An expectation value from energy bounds for a cosine potential between two walls

(a) A particle on 0 < θ < π, with ψ = 0 at both ends, has H = −d²/dθ² + V with V = −10 cos θ (ħ²/2m = 1). E₀ is its lowest energy. Enclose ⟨cos θ⟩₀, the average in the eigenstate of energy E₀.
(b) As in (a), with V = −16 cos θ.

Bounds are rounded outwards (lower ones down, upper ones up). Gaps and percentages come from the rounded numbers as printed.

(a) Writing ψ = f(θ) sin θ turns H into −∇² + V on f, where ∇²f = f″ + 2f′ cot θ, with weight sin²θ, and V gains the constant 1. With c = cos θ ∈ [−1, 1] and the constant 1 included, V = 1 − 10c.

If H + λO ≥ e, then E₀ + λ⟨O⟩₀ ≥ e. With an upper bound on E₀, each sign of λ bounds ⟨O⟩₀ from one side. Here O = c. Take f = 1 + 3c + 2c², so that f′ = (−4c − 3) sin θ. Averaging over the normalized measure, ⟨cⁿ⁺²⟩/⟨cⁿ⟩ = (n + 1)/(n + 4) and odd moments vanish, so ⟨c²⟩ = 1/4 and ⟨c⁴⟩ = 1/8. Then
  norm = ⟨4c⁴ + 12c³ + 13c² + 6c + 1⟩ = 1/2 + 13/4 + 1 = 19/4
  kinetic = ⟨−16c⁴ − 24c³ + 7c² + 24c + 9⟩ = −2 + 7/4 + 9 = 35/4
  potential = ⟨−40c⁵ − 116c⁴ − 118c³ − 47c² − 4c + 1⟩ = −29/2 − 47/4 + 1 = −101/4
and E₀ ≤ (35/4 − 101/4)/(19/4) = −66/19 < −3.473.

For real W(θ), integrating ‖f′ + Wf‖² by parts gives H = A†A + U, with A = d/dθ + W and U = V + div W − W², where div W = W′ + 2W cot θ. As A†A ≥ 0, H ≥ inf U, and a number lies under U if the difference can be written with no negative term.

With λ = 4, V becomes 1 − 6c. For W = (61/40 − c/4) sin θ,
  div W = −c² + 183c/40 + 1/4 and W² = −c⁴/16 + 61c³/80 − 3621c²/1600 − 61c/80 + 3721/1600
  U = c⁴/16 − 61c³/80 + 2021c²/1600 − 53c/80 − 1721/1600
  U + 19/16 = (c − 2/5)²[(1 − c)(13/20 − c/16) + 53/1600] + (103/40000 − c/500) ≥ 0
so H + 4O ≥ −19/16 > −1.188. Hence ⟨O⟩₀ ≥ (−19/16 + 66/19)/4 = 695/1216 > 0.571.

With λ = −4, V becomes 1 − 14c. For W = (43/16 − c/2) sin θ,
  div W = −2c² + 129c/16 + 1/2 and W² = −c⁴/4 + 43c³/16 − 1785c²/256 − 43c/16 + 1849/256
  U = c⁴/4 − 43c³/16 + 1273c²/256 − 13c/4 − 1465/256
  U + 103/16 = (1 − c)[(c − 1/2)²(19/16 − c/4) + (c − 329/512)² + 1327/262144] ≥ 0
so H − 4O ≥ −103/16 > −6.438. Hence ⟨O⟩₀ ≤ (−103/16 + 66/19)/(−4) = 901/1216 < 0.741.

So 0.571 ≤ ⟨cos θ⟩₀ ≤ 0.741, a gap of 67% of the observable's standard deviation (0.254). Numerically (uncertified) ⟨cos θ⟩₀ ≈ 0.6635. On the same scale the lower bound misses it by 36%, and the upper by 31%.

(b) With c = cos θ ∈ [−1, 1] and the constant 1 included, V = 1 − 16c.

Take f = 1 + 5c + 5c², so that f′ = (−10c − 5) sin θ. Averaging over the normalized measure, ⟨cⁿ⁺²⟩/⟨cⁿ⟩ = (n + 1)/(n + 4) and odd moments vanish, so ⟨c²⟩ = 1/4 and ⟨c⁴⟩ = 1/8. Then
  norm = ⟨25c⁴ + 50c³ + 35c² + 10c + 1⟩ = 25/8 + 35/4 + 1 = 103/8
  kinetic = ⟨−100c⁴ − 100c³ + 75c² + 100c + 25⟩ = −25/2 + 75/4 + 25 = 125/4
  potential = ⟨−400c⁵ − 775c⁴ − 510c³ − 125c² − 6c + 1⟩ = −775/8 − 125/4 + 1 = −1017/8
and E₀ ≤ (125/4 − 1017/8)/(103/8) = −767/103 < −7.44. That decimal is used below.

With λ = 6, V becomes 1 − 10c. For W = (11/5 − 17c/40) sin θ,
  div W = −17c²/10 + 33c/5 + 17/40 and W² = −289c⁴/1600 + 187c³/100 − 1491c²/320 − 187c/100 + 121/25
  U = 289c⁴/1600 − 187c³/100 + 947c²/320 − 153c/100 − 683/200
  U + 147/40 = (1 − c)[(c − 2/5)²(12359/8000 − 289c/1600) + (641/50000 − 13c/2500)] ≥ 0
so H + 6O ≥ −147/40 = −3.675. Hence ⟨O⟩₀ ≥ (−147/40 + 7.44)/6 = 251/400 > 0.627.

With λ = −14, V becomes 1 − 30c. For W = (213/50 − 21c/25) sin θ,
  div W = −84c²/25 + 639c/50 + 21/25 and W² = −441c⁴/625 + 4473c³/625 − 8721c²/500 − 4473c/625 + 45369/2500
  U = 441c⁴/625 − 4473c³/625 + 7041c²/500 − 12579c/1250 − 40769/2500
  U + 937/50 = (1 − c)[(c − 2/3)²(54429/10000 − 441c/625) + (27/400)(c − 4/9)²] ≥ 0
so H − 14O ≥ −937/50 = −18.74. Hence ⟨O⟩₀ ≤ (−937/50 + 7.44)/(−14) = 113/140 < 0.808.

So 0.627 ≤ ⟨cos θ⟩₀ ≤ 0.808, a gap of 89% of the observable's standard deviation (0.204). Numerically (uncertified) ⟨cos θ⟩₀ ≈ 0.7343. On the same scale the lower bound misses it by 53%, and the upper by 36%.